A sum of squares for a periodic Anderson model on an infinite diamond chain

The operator cᵢσ removes an electron of spin σ, with nᵢσ = c†ᵢσcᵢσ and nᵢ = nᵢ↑ + nᵢ↓. Summing over both spins, over sites 1, 2 and 3 and over the bonds 1–2, 1–3, 2–3, 2–4, 3–4, h = −Σ t(c†ᵢσcⱼσ + h.c.) + Σ U nᵢ↑nᵢ↓ + Σ ε nᵢ. The number of particles is free. H is the sum of h over all shifts of the site numbers by multiples of 3. Enclose the ground-state energy per cell, e₀, for
  (a) t = 3 on 2–4, 3–4 and −1 elsewhere; U = 6 on site 1 and 0 elsewhere; ε = −5 on site 1 and 0 elsewhere
  (b) t = −2 on 1–3 and 1 elsewhere; U = 6 on site 1 and 0 elsewhere; ε = −3 on site 1 and 0 elsewhere

Bounds are rounded outwards (lower ones down, upper ones up). Percentages come from the rounded numbers as printed.

(a) The aim is to write the energy as a constant plus squares A†A, whose means cannot be negative. H is unchanged by complex conjugation, ↑ ↔ ↓ and shifts. Average the ground state over the group that these generate, and write ≃ between operators that then have equal means. Then h ≃ −10n₁↑ + 4c†₁↑c₂↑ + 4c†₁↑c₃↑ + 4c†₂↑c₃↑ − 12c†₂↑c₄↑ − 12c†₃↑c₄↑ + 6n₁↑n₁↓. Take
  A₁ = 6c₂↑ + 6c₃↑ − 6c₄↑ − 2c₅↑ − 2c₆↑ − 3n₄↓c₄↑
    A₁†A₁ = 36n₂↑ + 36n₃↑ + 36n₄↑ + 4n₅↑ + 4n₆↑ + 45n₄↑n₄↓ + (36c†₂↑c₃↑ − 36c†₂↑c₄↑ − 12c†₂↑c₅↑ − 12c†₂↑c₆↑ − 36c†₃↑c₄↑ − 12c†₃↑c₅↑ − 12c†₃↑c₆↑ + 12c†₄↑c₅↑ + 12c†₄↑c₆↑ + 4c†₅↑c₆↑ − 18n₄↓c†₂↑c₄↑ − 18n₄↓c†₃↑c₄↑ + 6n₄↓c†₄↑c₅↑ + 6n₄↓c†₄↑c₆↑ + h.c.) ≃ 36n₁↑ + 40n₂↑ + 40n₃↑ + 24c†₁↑c₂↑ + 24c†₁↑c₃↑ + 80c†₂↑c₃↑ − 72c†₂↑c₄↑ − 24c†₂↑c₅↑ − 24c†₂↑c₆↑ − 72c†₃↑c₄↑ − 24c†₃↑c₅↑ − 24c†₃↑c₆↑ + 45n₁↑n₁↓ + 12n₁↑c†₁↓c₂↓ + 12n₁↑c†₁↓c₃↓ − 36n₄↑c†₂↓c₄↓ − 36n₄↑c†₃↓c₄↓
  A₂ = 6c†₂↑ + 6c†₃↑ + 12c†₄↑ − 2c†₅↑ − 2c†₆↑ − 3n₄↓c†₄↑
    A₂†A₂ = 224 − 36n₂↑ − 36n₃↑ − 144n₄↑ − 63n₄↓ − 4n₅↑ − 4n₆↑ + 63n₄↑n₄↓ − (36c†₂↑c₃↑ + 72c†₂↑c₄↑ − 12c†₂↑c₅↑ − 12c†₂↑c₆↑ + 72c†₃↑c₄↑ − 12c†₃↑c₅↑ − 12c†₃↑c₆↑ − 24c†₄↑c₅↑ − 24c†₄↑c₆↑ + 4c†₅↑c₆↑ − 18n₄↓c†₂↑c₄↑ − 18n₄↓c†₃↑c₄↑ + 6n₄↓c†₄↑c₅↑ + 6n₄↓c†₄↑c₆↑ + h.c.) ≃ 224 − 207n₁↑ − 40n₂↑ − 40n₃↑ + 48c†₁↑c₂↑ + 48c†₁↑c₃↑ − 80c†₂↑c₃↑ − 144c†₂↑c₄↑ + 24c†₂↑c₅↑ + 24c†₂↑c₆↑ − 144c†₃↑c₄↑ + 24c†₃↑c₅↑ + 24c†₃↑c₆↑ + 63n₁↑n₁↓ − 12n₁↑c†₁↓c₂↓ − 12n₁↑c†₁↓c₃↓ + 36n₄↑c†₂↓c₄↓ + 36n₄↑c†₃↓c₄↓
Let W = A₁†A₁ + A₂†A₂, and compare it with the energy term by term:
operator | coefficient in W | in 18h
c†₁↑c₂↑ | 24 + 48 = 72 | 72
c†₁↑c₃↑ | 24 + 48 = 72 | 72
c†₂↑c₃↑ | 80 − 80 = 0 | 72
c†₂↑c₄↑ | −72 − 144 = −216 | −216
c†₃↑c₄↑ | −72 − 144 = −216 | −216
n₁↑n₁↓ | 45 + 63 = 108 | 108
n₁↑ | 36 − 207 = −171 | −180
n₂↑ | 40 − 40 = 0 | 0
c†₂↑c₅↑ | −24 + 24 = 0 | 0
c†₂↑c₆↑ | −24 + 24 = 0 | 0
n₄↑c†₂↓c₄↓ | −36 + 36 = 0 | 0
n₃↑ | 40 − 40 = 0 | 0
c†₃↑c₅↑ | −24 + 24 = 0 | 0
c†₃↑c₆↑ | −24 + 24 = 0 | 0
n₄↑c†₃↓c₄↓ | −36 + 36 = 0 | 0
n₁↑c†₁↓c₂↓ | 12 − 12 = 0 | 0
n₁↑c†₁↓c₃↓ | 12 − 12 = 0 | 0
1 | 224 | 0
So 18h ≃ W − 224 − 9n₁↑ + 72c†₂↑c₃↑. As ⟨W⟩ ≥ 0 and products of n's have means in [0, 1] and the other terms in [−½, ½], e₀ ≥ (−224 − 9 − 36)/18 = −269/18 ≥ −14.9445.

For an upper bound, take the state (unnormalized; a ket lists its sites' occupations 0, ↑, ↓ or 2, and its own creation operators stand in the order of those sites, ↑ before ↓), repeated every three sites:
  5|220⟩ + 6|2↑↓⟩ − 6|2↓↑⟩ + 5|202⟩ + 6|↑2↓⟩ − 5|↑↓2⟩ − 6|↓2↑⟩ + 5|↓↑2⟩ + 5|022⟩ on sites 2, 3 and 4, with ⟨c†₂↑c₃↑⟩ = ⟨c†₂↓c₃↓⟩ = −86/269, ⟨c†₂↑c₄↑⟩ = ⟨c†₂↓c₄↓⟩ = ⟨c†₃↑c₄↑⟩ = ⟨c†₃↓c₄↓⟩ = 90/269, ⟨n₄↑n₄↓⟩ = 100/269, ⟨n₄↑⟩ = ⟨n₄↓⟩ = 172/269
The blocks are created one after another. Between two of them, hopping has mean 0, and densities are independent. This gives 4·(−86/269) − 24·(90/269) = −2504/269 from the hopping, 6·(100/269) = 600/269 from the interaction and −10·(172/269) = −1720/269 from the site terms. So ⟨h⟩ = −3624/269 ≤ −13.4721.

Hence −14.9445 ≤ e₀ ≤ −13.4721, a gap of 16% of the energy that the trial state gains by hopping (9.309). A ring of 6 sites gives −13.513 (uncertified).

(b) Average as before. Then h ≃ −6n₁↑ − 4c†₁↑c₂↑ + 8c†₁↑c₃↑ − 4c†₂↑c₃↑ − 4c†₂↑c₄↑ − 4c†₃↑c₄↑ + 6n₁↑n₁↓. Take
  A₁ = 4c₂↑ + 4c₃↑ − 9c₄↑ + 7c₅↑ − 12c₆↑ − 9n₄↓c₄↑
    A₁†A₁ = 16n₂↑ + 16n₃↑ + 81n₄↑ + 49n₅↑ + 144n₆↑ + 243n₄↑n₄↓ + (16c†₂↑c₃↑ − 36c†₂↑c₄↑ + 28c†₂↑c₅↑ − 48c†₂↑c₆↑ − 36c†₃↑c₄↑ + 28c†₃↑c₅↑ − 48c†₃↑c₆↑ − 63c†₄↑c₅↑ + 108c†₄↑c₆↑ − 84c†₅↑c₆↑ − 36n₄↓c†₂↑c₄↑ − 36n₄↓c†₃↑c₄↑ − 63n₄↓c†₄↑c₅↑ + 108n₄↓c†₄↑c₆↑ + h.c.) ≃ 81n₁↑ + 65n₂↑ + 160n₃↑ − 126c†₁↑c₂↑ + 216c†₁↑c₃↑ − 136c†₂↑c₃↑ − 72c†₂↑c₄↑ + 56c†₂↑c₅↑ − 96c†₂↑c₆↑ − 72c†₃↑c₄↑ + 56c†₃↑c₅↑ − 96c†₃↑c₆↑ + 243n₁↑n₁↓ − 126n₁↑c†₁↓c₂↓ + 216n₁↑c†₁↓c₃↓ − 72n₄↑c†₂↓c₄↓ − 72n₄↑c†₃↓c₄↓
  A₂ = 9c†₂↑ + 9c†₃↑ + 12c†₄↑ + 3c†₅↑ − 5c†₆↑ − 4n₄↓c†₄↑
    A₂†A₂ = 340 − 81n₂↑ − 81n₃↑ − 144n₄↑ − 80n₄↓ − 9n₅↑ − 25n₆↑ + 80n₄↑n₄↓ − (81c†₂↑c₃↑ + 108c†₂↑c₄↑ + 27c†₂↑c₅↑ − 45c†₂↑c₆↑ + 108c†₃↑c₄↑ + 27c†₃↑c₅↑ − 45c†₃↑c₆↑ + 36c†₄↑c₅↑ − 60c†₄↑c₆↑ − 15c†₅↑c₆↑ − 36n₄↓c†₂↑c₄↑ − 36n₄↓c†₃↑c₄↑ − 12n₄↓c†₄↑c₅↑ + 20n₄↓c†₄↑c₆↑ + h.c.) ≃ 340 − 224n₁↑ − 90n₂↑ − 106n₃↑ − 72c†₁↑c₂↑ + 120c†₁↑c₃↑ − 132c†₂↑c₃↑ − 216c†₂↑c₄↑ − 54c†₂↑c₅↑ + 90c†₂↑c₆↑ − 216c†₃↑c₄↑ − 54c†₃↑c₅↑ + 90c†₃↑c₆↑ + 80n₁↑n₁↓ + 24n₁↑c†₁↓c₂↓ − 40n₁↑c†₁↓c₃↓ + 72n₄↑c†₂↓c₄↓ + 72n₄↑c†₃↓c₄↓
  A₃ = 3c†₁↑ − 5c†₃↑
    A₃†A₃ = 34 − 9n₁↑ − 25n₃↑ + (15c†₁↑c₃↑ + h.c.) ≃ 34 − 9n₁↑ − 25n₃↑ + 30c†₁↑c₃↑
  A₄ = 11c†₁↑c†₁↓ + 3c†₁↑c†₂↓ − 6c†₁↑c†₃↓ (a Q condition, as squares of pairs c†c† are called)
    A₄†A₄ = 166 − 166n₁↑ − 121n₁↓ − 9n₂↓ − 36n₃↓ + 121n₁↑n₁↓ + 9n₁↑n₂↓ + 36n₁↑n₃↓ − (33c†₁↓c₂↓ − 66c†₁↓c₃↓ − 18c†₂↓c₃↓ − 33n₁↑c†₁↓c₂↓ + 66n₁↑c†₁↓c₃↓ + 18n₁↑c†₂↓c₃↓ + h.c.) ≃ 166 − 287n₁↑ − 9n₂↑ − 36n₃↑ − 66c†₁↑c₂↑ + 132c†₁↑c₃↑ + 36c†₂↑c₃↑ + 121n₁↑n₁↓ + 9n₁↑n₂↓ + 36n₁↑n₃↓ + 66n₁↑c†₁↓c₂↓ − 132n₁↑c†₁↓c₃↓ − 36n₁↑c†₂↓c₃↓
  A₅ = 4c†₁↑c₁↓ − 3c†₁↑c₂↓ + 6c†₁↑c₃↓ (a G condition, as squares of one-body operators are called)
    A₅†A₅ = 16n₁↓ + 9n₂↓ + 36n₃↓ − 16n₁↑n₁↓ − 9n₁↑n₂↓ − 36n₁↑n₃↓ − (12c†₁↓c₂↓ − 24c†₁↓c₃↓ + 18c†₂↓c₃↓ − 12n₁↑c†₁↓c₂↓ + 24n₁↑c†₁↓c₃↓ − 18n₁↑c†₂↓c₃↓ + h.c.) ≃ 16n₁↑ + 9n₂↑ + 36n₃↑ − 24c†₁↑c₂↑ + 48c†₁↑c₃↑ − 36c†₂↑c₃↑ − 16n₁↑n₁↓ − 9n₁↑n₂↓ − 36n₁↑n₃↓ + 24n₁↑c†₁↓c₂↓ − 48n₁↑c†₁↓c₃↓ + 36n₁↑c†₂↓c₃↓
Let W = A₁†A₁ + A₂†A₂ + 2A₃†A₃ + A₄†A₄ + A₅†A₅:
operator | in W | in 72h
c†₁↑c₂↑ | −126 − 72 − 66 − 24 = −288 | −288
c†₁↑c₃↑ | 216 + 120 + 2·30 + 132 + 48 = 576 | 576
c†₂↑c₃↑ | −136 − 132 + 36 − 36 = −268 | −288
c†₂↑c₄↑ | −72 − 216 = −288 | −288
c†₃↑c₄↑ | −72 − 216 = −288 | −288
n₁↑n₁↓ | 243 + 80 + 121 − 16 = 428 | 432
n₁↑ | 81 − 224 + 2·(−9) − 287 + 16 = −432 | −432
n₂↑ | 65 − 90 − 9 + 9 = −25 | 0
c†₂↑c₅↑ | 56 − 54 = 2 | 0
c†₂↑c₆↑ | −96 + 90 = −6 | 0
n₄↑c†₂↓c₄↓ | −72 + 72 = 0 | 0
n₃↑ | 160 − 106 + 2·(−25) − 36 + 36 = 4 | 0
c†₃↑c₅↑ | 56 − 54 = 2 | 0
c†₃↑c₆↑ | −96 + 90 = −6 | 0
n₄↑c†₃↓c₄↓ | −72 + 72 = 0 | 0
n₁↑c†₁↓c₂↓ | −126 + 24 + 66 + 24 = −12 | 0
n₁↑c†₁↓c₃↓ | 216 − 40 − 132 − 48 = −4 | 0
n₁↑n₂↓ | 9 − 9 = 0 | 0
n₁↑c†₂↓c₃↓ | −36 + 36 = 0 | 0
n₁↑n₃↓ | 36 − 36 = 0 | 0
1 | 340 + 2·34 + 166 = 574 | 0
So 72h ≃ W − 574 + 25n₂↑ − 4n₃↑ − 20c†₂↑c₃↑ − 2c†₂↑c₅↑ + 6c†₂↑c₆↑ − 2c†₃↑c₅↑ + 6c†₃↑c₆↑ + 4n₁↑n₁↓ + 12n₁↑c†₁↓c₂↓ + 4n₁↑c†₁↓c₃↓. Thus e₀ ≥ (−574 − 4 − 10 − 1 − 3 − 1 − 3 − 6 − 2)/72 = −151/18 ≥ −8.3889.

For an upper bound, take the state, repeated every three sites:
  3|220⟩ + 2|2↑↓⟩ − 2|2↓↑⟩ + |202⟩ − 4|↑2↓⟩ + 3|↑↓2⟩ + 4|↓2↑⟩ − 3|↓↑2⟩ + 3|022⟩ on sites 1, 2 and 3, with ⟨c†₁↑c₂↑⟩ = ⟨c†₁↓c₂↓⟩ = ⟨c†₂↑c₃↑⟩ = ⟨c†₂↓c₃↓⟩ = 20/77, ⟨c†₁↑c₃↑⟩ = ⟨c†₁↓c₃↓⟩ = −30/77, ⟨n₁↑n₁↓⟩ = 18/77, ⟨n₁↑⟩ = ⟨n₁↓⟩ = 43/77
This gives −8·(20/77) + 8·(−30/77) = −400/77 from the hopping, 6·(18/77) = 108/77 from the interaction and −6·(43/77) = −258/77 from the site terms. So ⟨h⟩ = −50/7 ≤ −7.1428.

Hence −8.3889 ≤ e₀ ≤ −7.1428, a gap of 24% of the energy that the trial state gains by hopping (5.195). A ring of 6 sites gives −7.620.